²⁵Ne in the d5/2–s1/2–d3/2 shell model with a surface delta force, spin 5/2

²⁵Ne is modelled as two protons and seven neutrons outside an inert ¹⁶O core, in the finite basis of the orbits 0d5/2, 1s1/2 and 0d3/2 at ε = 0, 0.9 and 5.1 MeV. They interact only through the surface delta force −4πA δ(Ω₁₂), with all radial integrals set to 1 and A = 1 MeV. Bound E, the lowest of the 1,219 levels with spin I = 5/2.

Bounds are rounded outwards (lower ones down, upper ones up). Gaps come from the printed numbers, and each set of other percentages is rounded to sum to 100%, counting any unlisted rest.

Diagonal elements of the interaction V, in MeV:
d5/2–d5/2, J = 0…5: −3.00, −1.63, −0.69, −0.91, −0.29, −1.43
d5/2–s1/2, J = 2, 3: −0.80, −2.00 (T = 0) and −1.20, 0 (T = 1)
d5/2–d3/2, J = 1…4: −3.60, −1.43, −0.74, −1.43 (T = 0) and 0, −0.34, 0, −1.14 (T = 1)
s1/2–s1/2, J = 0, 1: −1.00, −1.00
s1/2–d3/2, J = 1, 2: −2.00, −1.20 (T = 0) and 0, −0.80 (T = 1)
d3/2–d3/2, J = 0…3: −2.00, −1.20, −0.40, −1.20
Between J = 0 pairs in d5/2, s1/2, d3/2, V ≈ [−3.00, −1.73, −2.45; −1.73, −1.00, −1.41; −2.45, −1.41, −2.00].

Average over all determinants of protons (d5/2)², neutrons (d5/2)⁶ (s1/2)¹. Pair counts times means of the unrounded V, isospin 0 then 1, are 7·(−1.286) + 21·(−0.600) for d5/2–d5/2 and 1·(−1.500) + 7·(−0.500) for d5/2–s1/2. With Σε = 0.9, this centroid, taken without regard to spin, is −25.70.

H is the sum over 36 pairs of V + (ε₁ + ε₂)/8, whose lowest eigenvalues, with their (J, T), are at least −5.590 (0, 1), −5.558 (1, 0), −3.270 (3, 0) and −3.051 (2, 1). So E ≥ 36·(−5.590) ≥ −201.24. By Sasaki's bound one pair state holds at most (9 − 1)/2 = 4 pairs, so filling the multiplets gives E ≥ 12·(−5.590) + 12·(−5.558) + 12·(−3.270) ≥ −173.02.

Minimizing ⟨H⟩ over two-body density matrices that obey necessary conditions gives a lower bound. Coupled to good angular momentum, the matrix has 63 entries, with ⟨I²⟩ = 35/4 (which fixes the spin only on average) and ⟨T²⟩ ≥ 35/4. D, Q and G require ⟨O†O⟩ ≥ 0 for O = aa, a†a† and a†a, and T1 and T2 require ⟨O†O + OO†⟩ ≥ 0 for a†a†a† and a†a†a, in blocks labelled by the rank and isospin of O. Where a row's optimum clearly violates a block not yet imposed, one is named. The last row gives up isospin averaging, to fix exactly Z = 2 valence protons.
conditions | blocks, largest size | E ≥ | gap | violated eigenvalue | time
D | 10, 5 | −129.36 | 1269% | G(1, 0): −3.8 | 30 ms
DQ | 20, 5 | −129.28 | 1268% | G(1, 0): −3.5 | 50 ms
DG | 22, 8 | −47.72 | 191% | T2(5/2, 1/2): −0.24 | 70 ms
DQG | 32, 8 | −47.72 | 191% | T2(5/2, 1/2): −0.24 | 80 ms
+T1 | 45, 22 | −46.30 | 172% | T2(3/2, 1/2): −0.15 | 0.2 s
+T2 | 60, 66 | −39.51 | 82% | – | 0.9 s
+sharp Z | 64, 130 | −35.39 | 28% | – | 15 s
From above, diagonalization (4,882 states, 0.4 s) gives −33.27. So −35.39 ≤ E ≤ −33.27 MeV, with the lower bound from the +sharp Z row, whose own certificate isn't printed. Gaps to that upper bound are shares of 7.57 MeV, the trial state's gain below the centroid.

In the trial state, the DQG certificate's squares make up its gap of 14.45 MeV (G 70%, D 30%). Of its 12 G blocks, these matter most. Listed, from unrounded values, are the lowest eigenvalue at the DQ optimum, the MeV lost if the block is dropped, its squares' value in the trial state, and the main transitions in its leading square.
block | eigenvalue | loss | value | transitions
(1, 0) | −3.50 | 11 | 0.48 | 66% d3/2→d5/2, 15% d3/2→d3/2, 10% s1/2→s1/2
(3, 0) | −1.74 | 8.5 | 2.03 | 25% d5/2→s1/2, 25% d5/2→d5/2, 25% s1/2→d5/2
(2, 0) | −2.16 | 3.9 | 1.11 | 55% d3/2→d5/2, 16% d3/2→s1/2, 8% s1/2→d3/2
(2, 1) | −0.46 | 3.8 | 4.26 | 27% d3/2→s1/2, 24% s1/2→d5/2, 14% d5/2→d5/2
(1, 1) | −0.99 | 1.3 | 2.30 | 53% d3/2→d5/2, 17% d5/2→d5/2, 13% d5/2→d3/2

The orbits' occupations (uncertified), and the number of pairs in the fullest J = 0 isotriplet:
optimum | d5/2 | s1/2 | d3/2 | pairs
DQ | 4.67 | 2.00 | 2.33 | 21.68
DQG | 5.55 | 1.90 | 1.55 | 2.28
+T1 | 5.26 | 1.71 | 2.03 | 2.04
+T2 | 6.11 | 1.89 | 1.01 | 1.84
diagonalization | 6.24 | 2.00 | 0.75 | 1.64

The lowest level of each of these spins, with the same H, has these two lower bounds and upper bound:
I | DQG | +T2, proton number fixed exactly | E ≤
1/2 | −48.57 | −36.41 | −33.92
3/2 | −48.26 | −36.04 | −32.25
5/2 | −47.72 | −35.39 | −33.27
7/2 | −46.95 | −34.45 | −31.48
9/2 | −45.96 | −33.17 | −30.43
11/2 | −44.73 | −31.54 | −28.31
13/2 | −43.26 | −29.56 | −26.88
These figures can't order I = 3/2, 5/2 or 7/2 against I = 1/2. Above the I = 1/2 level, I = 9/2 lies at 0.75 to 5.98, I = 11/2 lies at 2.38 to 8.10 and I = 13/2 lies at 4.36 to 9.53 MeV.